The fourth gap of the optical superlattice 3 cos 4x − 4 cos 10x

An atom on the infinite line has H = −d²/dx² + V with V = 3 cos 4x − 4 cos 10x, of period π, in recoil units. Bound the gap between bands 4 and 5.

Bounds are rounded outwards (lower ones down, upper ones up). Percentages, and bounds on the gap for this V, come from the printed numbers.

V is even, so by Floquet theory gap n lies between the levels aₙ and bₙ that grow out of cos nx and sin nx. Here they are a₄ and b₄, of period π. Subdividing the period proves V ≥ v = −6.49, against −7 from the amplitudes alone.

a₄ is the third level among 1, cos 2x, cos 4x, …, where
V × 1 = 3 cos 4x − 4 cos 10x
V cos 2x = 1.5 cos 2x + 1.5 cos 6x − 2 cos 8x − 2 cos 12x
V cos 4x = 1.5 − 2 cos 6x + 1.5 cos 8x − 2 cos 14x
V cos 6x = 1.5 cos 2x − 2 cos 4x + 1.5 cos 10x − 2 cos 16x
V cos 8x = −2 cos 2x + 1.5 cos 4x + 1.5 cos 12x − 2 cos 18x
Twice the mean of f(H − E)g, for f and g up to cos 8x, is the matrix

  [−2E, 0, 3, 0, 0]
  [0, 5.5 − E, 0, 1.5, −2]
  [3, 0, 16 − E, −2, 1.5]
  [0, 1.5, −2, 36 − E, 0]
  [0, −2, 1.5, 0, 64 − E]

At E = 16.038 its pivots in Gaussian elimination (exact in sign) are −32.1, −10.5, 0.243, 3.69 and −0.533. As three are negative, min–max gives a₄ < 16.038. On the omitted waves H − E ≥ q² + v − E, where q ≥ 10 is the wave number. So the Schur complement is at least the matrix minus Σ uuᵀ/(q² + v − E), with u each wave's column of couplings. For the lower bound take E = 16.014:

omitted | u | denominator
cos 10x | (−4, 0, 0, 1.5, 0) | 100 − 6.49 − 16.014 = 77.496
cos 12x | (0, −2, 0, 0, 1.5) | 144 − 6.49 − 16.014 = 121.496
cos 14x | (0, 0, −2, 0, 0) | 196 − 6.49 − 16.014 = 173.496
cos 16x | (0, 0, 0, −2, 0) | 256 − 6.49 − 16.014 = 233.496
cos 18x | (0, 0, 0, 0, −2) | 324 − 6.49 − 16.014 = 301.496

The entries that change are
(1, 1): −32.028 − 16/77.496 ≈ −32.234462
(1, 4): 0 + 6/77.496 ≈ 0.077423
(2, 2): −10.514 − 4/121.496 ≈ −10.546923
(2, 5): −2 + 3/121.496 ≈ −1.975308
(3, 3): −0.014 − 4/173.496 ≈ −0.037055
(4, 4): 19.986 − 2.25/77.496 − 4/233.496 ≈ 19.939835
(5, 5): 47.986 − 2.25/121.496 − 4/301.496 ≈ 47.954214

The pivots become −32.2, −10.5, 0.242, 3.75 and 0.260. As only two are negative, a₄ ≥ 16.014.

b₄ is the second level among sin 2x, sin 4x, sin 6x, …, where
V sin 2x = −1.5 sin 2x + 1.5 sin 6x + 2 sin 8x − 2 sin 12x
V sin 4x = 2 sin 6x + 1.5 sin 8x − 2 sin 14x
V sin 6x = 1.5 sin 2x + 2 sin 4x + 1.5 sin 10x − 2 sin 16x
V sin 8x = 2 sin 2x + 1.5 sin 4x + 1.5 sin 12x − 2 sin 18x
V sin 10x = 1.5 sin 6x + 1.5 sin 14x − 2 sin 20x
Up to sin 10x the matrix is

  [2.5 − E, 0, 1.5, 2, 0]
  [0, 16 − E, 2, 1.5, 0]
  [1.5, 2, 36 − E, 0, 1.5]
  [2, 1.5, 0, 64 − E, 0]
  [0, 0, 1.5, 0, 100 − E]

At E = 15.759 its pivots are −13.3, 0.241, 3.81, 0.0335 and −606. As two are negative, b₄ < 15.759. For the lower bound take E = 15.735:

omitted | u | denominator
sin 12x | (−2, 0, 0, 1.5, 0) | 144 − 6.49 − 15.735 = 121.775
sin 14x | (0, −2, 0, 0, 1.5) | 196 − 6.49 − 15.735 = 173.775
sin 16x | (0, 0, −2, 0, 0) | 256 − 6.49 − 15.735 = 233.775
sin 18x | (0, 0, 0, −2, 0) | 324 − 6.49 − 15.735 = 301.775
sin 20x | (0, 0, 0, 0, −2) | 400 − 6.49 − 15.735 = 377.775

The entries that change are
(1, 1): −13.235 − 4/121.775 ≈ −13.267847
(1, 4): 2 + 3/121.775 ≈ 2.024636
(2, 2): 0.265 − 4/173.775 ≈ 0.241982
(2, 5): 0 + 3/173.775 ≈ 0.017264
(3, 3): 20.265 − 4/233.775 ≈ 20.247890
(4, 4): 48.265 − 2.25/121.775 − 4/301.775 ≈ 48.233268
(5, 5): 84.265 − 2.25/173.775 − 4/377.775 ≈ 84.241464

The pivots become −13.3, 0.242, 3.89, 1.15 and 68.9. As only one is negative, b₄ ≥ 15.735.

So 0.255 ≤ a₄ − b₄ ≤ 0.303. With other numbers of waves in each sector:

waves | b₄ | a₄ | uncertainty/gap | time
3 | [15.728, 15.804] | [15.91, 16.28] | 160% | 3 ms
4 | [15.735, 15.760] | [16.007, 16.082] | 36% | 2 ms
5 | [15.735, 15.759] | [16.014, 16.038] | 17% | 2 ms
6 | [15.735, 15.759] | [16.014, 16.037] | 17% | 3 ms
7 | [15.73669, 15.73688] | [16.014, 16.037] | 8.3% | 3 ms
8 | [15.736698, 15.736720] | [16.01517, 16.01536] | 0.076% | 2 ms
9 | [15.73669883, 15.73669977] | [16.015177, 16.015199] | 0.0082% | 2 ms
10 | [15.73669883, 15.73669973] | [16.01517839, 16.01517931] | 0.00065% | 2 ms

The gap therefore lies in [0.27847866, 0.27848048].

Perturbatively, a₄ − b₄ is about twice the amplitude for scattering from wave number −4 to 4. Keeping only forward steps:
−4 → 0 → 4: 1.5×1.5/16 ≈ 0.1406
Twice that is about 0.281, which is 1.01 times the true value.

Changing one amplitude:

amplitude of cos 10x | a₄ − b₄
4 | [0.278, 0.279]
0 | [0.276, 0.277]
−2 | [0.277, 0.278]
−4 | [0.278, 0.279]
−8 | [0.283, 0.284]
−12 | [0.291, 0.292]